A particle in a floor plan of 13 rectangles

· · · A · ·
· B C D E F
· G H I J ·
K L M · · ·

The columns are 1, 3, 3, 2, 1 and 2 wide, and the rows, from the top, 4, 1, 2 and 2 high. Bound the lowest eigenvalue λ of the continuum −∇² in the lettered region, with ψ = 0 on its walls. Where is the coarse lower bound's slack?

Bounds are rounded outwards (lower ones down, upper ones up). Gaps come from the printed bounds.

Enlarging the region lowers λ, so the enclosing 12×9 box gives λ ≥ π²(1/144 + 1/81) ≥ 0.1903. Rounding it into a disc of the same area 51 also lowers it (Faber–Krahn), so λ ≥ 2.4048²π/51 ≥ 0.3562. Along a wall-to-wall chord of length ℓ, the kinetic energy is at least π²/ℓ² per unit probability. Summed over the axis-parallel chords through a point, 1/ℓ² is 1/121 + 1/49 = 170/5929 in D; 1/81 + 1/49 = 130/3969 in I; 1/121 + 1/25 = 146/3025 in B and C; 1/81 + 1/25 = 106/2025 in G and H; 1/49 + 1/25 = 74/1225 in L and M; 1/121 + 1/9 = 130/1089 in E; and no less in A, F, J and K. So λ ≥ 170π²/5929 ≥ 0.2829.

The inscribed 6×5 rectangle BCGHLM gives λ ≤ 61π²/900 ≤ 0.6690. A better trial state mixes the normalized ground states of two rectangles, each extended by zero: u₁ on BCGHLM (6×5, level 0.6690) and u₂ on BCDEGHIJ (9×3, level 1.219). Where they overlap, (∫uᵢuⱼ, ∫∇uᵢ·∇uⱼ) is (0.593, 0.307) for u₁u₂. These are rounded to the safe side, and ψ = 20u₁ + 3u₂ has ∫ψ² ≥ 480.16 and ∫|∇ψ|² ≤ 315.411, so λ ≤ 0.6569.

Hersch's method gives each shared edge its own number p, and adds p∫ψ² over that edge to the energy on one side and −p∫ψ² on the other, which changes nothing in total. Each rectangle then separates into intervals with these Robin coefficients at their ends (∞ at walls), and λ is at least the lowest rectangle's level. The table gives each interval's two coefficients and its ground state, with rounded constants and coordinates measured within the rectangle, and adds up the exact levels, each rounded down.

rectangle | x ends: ground state | y ends: ground state | level ≥
A | (∞, ∞): sin(πx/2) | (−1.37, ∞): sinh(1.37(4−y)) | 2.467 − 1.877 = 0.590
B | (∞, −0.02): sin(0.511x) | (−0.88, ∞): sin(0.593(1−y)) | 0.260 + 0.351 = 0.611
C | (0.02, 0.04): cos(0.140x − 0.14) | (−0.8, ∞): sin(0.759(1−y)) | 0.019 + 0.576 = 0.595
D | (−0.04, 1.46): sin(0.565(2−x) + 0.37) | (−0.42, 1.37): sin(0.532(1−y) + 0.37) | 0.319 + 0.283 = 0.602
E | (−1.46, 3.04): sinh(1.39(1−x) + 0.50) | (0.05, ∞): sin(1.60(1−y)) | −1.946 + 2.566 = 0.620
F | (−3.04, ∞): sinh(3.04(2−x)) | (∞, ∞): sin(πy) | −9.242 + 9.869 = 0.627
G | (∞, −0.06): sin(0.482x) | (0.14, 0.88): cos(0.601y − 0.23) | 0.232 + 0.360 = 0.592
H | (0.06, 0.64): sin(0.391(3−x) + 0.55) | (0.32, 0.8): cos(0.664y − 0.45) | 0.153 + 0.440 = 0.593
I | (−0.64, 0.99): sinh(0.615(2−x) + 0.73) | (∞, 0.42): sin(0.987y) | −0.379 + 0.973 = 0.594
J | (−0.99, ∞): sin(0.173(1−x)) | (∞, −0.05): sin(0.752y) | 0.029 + 0.565 = 0.594
K | (∞, −1.55): sinh(1.36x) | (∞, ∞): sin(πy/2) | −1.843 + 2.467 = 0.624
L | (1.55, −0.11): sin(0.348x + 0.22) | (∞, −0.14): sin(0.685y) | 0.121 + 0.468 = 0.589
M | (0.11, ∞): sin(0.586(3−x)) | (∞, −0.32): sin(0.501y) | 0.342 + 0.251 = 0.593

Hence λ ≥ 0.589, set by L. Subdividing tightens this. Each row below uses the optimal p on its grid for the lower bound, and Rayleigh–Ritz with piecewise biquadratic functions for the upper one. Graded parts grow as 1:3:5:… from both ends.

parts per side | numbers p | functions | lower | upper | gap/upper | time
1 | 16 | 33 | 0.593 | 0.626 | 5.3% | 8 ms
2 equal | 84 | 169 | 0.605 | 0.621 | 2.6% | 20 ms
4 equal | 376 | 753 | 0.6120 | 0.6194 | 1.2% | 50 ms
8 equal | 1584 | 3169 | 0.6155 | 0.6188 | 0.53% | 0.2 s
8 graded | 1584 | 3169 | 0.6169 | 0.6186 | 0.27% | 0.2 s
16 graded | 6496 | 12993 | 0.61799 | 0.61846 | 0.076% | 0.9 s

The certificate's 0.589 closes 89% of the gap between Faber–Krahn's 0.3562 and the upper bound 0.61846.

With undivided rectangles, the best p makes all 13 levels equal, and their Lagrange multipliers act as probabilities. On the best trial state the 13 inequalities have a total slack of 0.61846 − 0.593 ≈ 0.025. The shares, uncertified, are:

rectangle | multiplier | trial probability | slack
H | 38.8% | 37.4% | 55.5%
G | 23.7% | 26.7% | 2.9%
M | 14.6% | 14.7% | 7.9%
L | 12.9% | 13.3% | 13.2%
C | 3.4% | 3.3% | 4.7%
B | 1.7% | 2.0% | 0.1%
I | 3.2% | 1.8% | 7.7%
D | 1.3% | 0.6% | 5.4%
K | 0.1% | 0.1% | 1.5%
A | 0.2% | <0.1% | 0.8%
the other three together | 0.1% | 0.1% | 0.3%